Three different atoms in a one-dimensional trap

Atoms A, B and C of masses 1, 3 and 6 move on a continuous line, each in a harmonic trap with ħ = ω = 1. Pairs repel by gδ(x − x′), with g(AB) = 5, g(AC) = 10 and g(BC) = 2. E is the third level of even parity of the internal motion, without the centre of mass's ½.

Bounds are rounded outwards (lower ones down, upper ones up). Gaps come from the printed numbers.

In mass-scaled coordinates this is a plane oscillator, where a pair of reduced mass μ makes a δ line of strength γ = g√μ: 5√(3/4) = 4.3301 for AB, 10√(6/7) = 9.2582 for AC and 2√2 = 2.8284 for BC. Each ordering fills a wedge of angle φ, with cos²φ = (3/4) × (6/7)/1² = 9/14 (36.70°) for BAC, cos²φ = (3/4) × 2/3² = 1/6 (65.91°) for ABC and cos²φ = (6/7) × 2/6² = 1/21 (77.40°) for ACB. Free levels are 1, 3, 3, 3, 5, 5, 5, 5, …, and hard cores on all three pairs give 3 + 180°/77.40° in ACB, so 3 ≤ E ≤ 5.326.

In the free states with (2, 0), (1, 1) and (0, 2) quanta along and across AB, √π V = 4.3301 × [[1, 0, 0], [0, 0, 0], [0, 0, 1/2]] + 9.2582 × [[187/392, 0.3146, 135/392], [0.3146, 135/196, 0.0242], [135/392, 0.0242, 131/392]] + 2.8284 × [[3/8, 0.1318, 5/24], [0.1318, 5/12, −0.3953], [5/24, −0.3953, 17/24]] ≈ [[9.807, 3.285, 3.778], [3.285, 7.555, −0.894], [3.778, −0.894, 7.262]], with eigenvalues 2.883, 8.314 and 13.427, so first order estimates 3 + 8.314/√π = 7.691, beyond even the hard-core value.

Weinstein weakens each line by letting it act on only n Hermite modes. With G their free resolvent, each negative eigenvalue of 1/γ + G(ε) is a level lifted above ε. Take ε = 3.42 and the mode exp(−x²/2), which leaves 2.92 for the motion across. On one line G = Γ(−1.21)/2Γ(−0.71) = −0.5298. Between lines √π G = Σⱼ C(2j, j) 4⁻ʲ cos²ʲφ/(2j + 1 − ε):
AB and AC: −1/2.42 − (9/28)/0.42 + (243/1568)/1.58 + 0.0830/3.58 + 0.0467/5.58 + …, so the whole series gives G = −0.5878
AB and BC: −1/2.42 − (1/12)/0.42 + (1/96)/1.58 + (5/3456)/3.58 + 0.000211/5.58 + …, so G = −0.3411
AC and BC: −1/2.42 − (1/42)/0.42 + (1/1176)/1.58 + 3.37×10⁻⁵/3.58 + 1.41×10⁻⁶/5.58 + …, so G = −0.2648.
On AB, AC and BC, 1/γ + G = [[0.2309 − 0.5298, −0.5878, −0.3411], [−0.5878, 0.1080 − 0.5298, −0.2648], [−0.3411, −0.2648, 0.3536 − 0.5298]], with eigenvalues −1.14, −0.0088 and 0.252. Of four free levels under 3.42, two can stay, so E ≥ 3.42. At 3.47, [[−0.217, −0.535, −0.324], [−0.535, −0.340, −0.257], [−0.324, −0.257, −0.094]] lifts one of four, too few.

Rayleigh–Ritz with polynomials in each wedge's polar coordinates gives upper bounds. Gaps are relative to the shift from 3, about 1.84.
n | trial functions | lower | upper | gap | time
1 | hard cores | 3.42 | 5.33 | 104% | 0.11 s
2 | hard cores | 4.29 | 5.33 | 57% | 0.13 s
4 | 61 | 4.812 | 4.837 | 1.4% | 0.17 s
8 | 127 | 4.8327 | 4.8367 | 0.22% | 0.27 s
16 | 271 | 4.83574 | 4.83670 | 0.052% | 0.37 s
32 | 433 | 4.83642 | 4.83670 | 0.015% | 0.79 s
So 4.83642 ≤ E ≤ 4.83670. Eight modes give 4.230 without AB (whose trial ⟨V⟩ is 0.069), 3.883 without AC (whose trial ⟨V⟩ is 0.077) and 4.103 without BC (whose trial ⟨V⟩ is 0.310).

The same methods enclose the other low levels of this symmetry.
level | free | bounds (lower at n = 8) | all cores hard
lowest | 1 | [2.9280, 2.9292] | 1 + 180°/77.40° ≈ 3.326 in ACB
second | 3 | [3.443074, 3.443122] | 1 + 180°/65.91° ≈ 3.731 in ABC
fourth | 3 | [5.053170, 5.053183] | 1 + 360°/77.40° ≈ 5.651 in ACB
fifth | 5 | [5.403601, 5.403679] | 3 + 180°/65.91° ≈ 5.731 in ABC
sixth | 5 | [5.497032, 5.497103] | 1 + 180°/36.70° ≈ 5.905 in BAC

Scaling all couplings:
g(AB), g(AC), g(BC) | lower at n = 16 | upper
0.5, 1, 0.2 | 3.442100 | 3.442136
2.5, 5, 1 | 4.45866 | 4.45966
10, 20, 4 | 5.08665 | 5.08723
50, 100, 20 | 5.28483 | 5.28503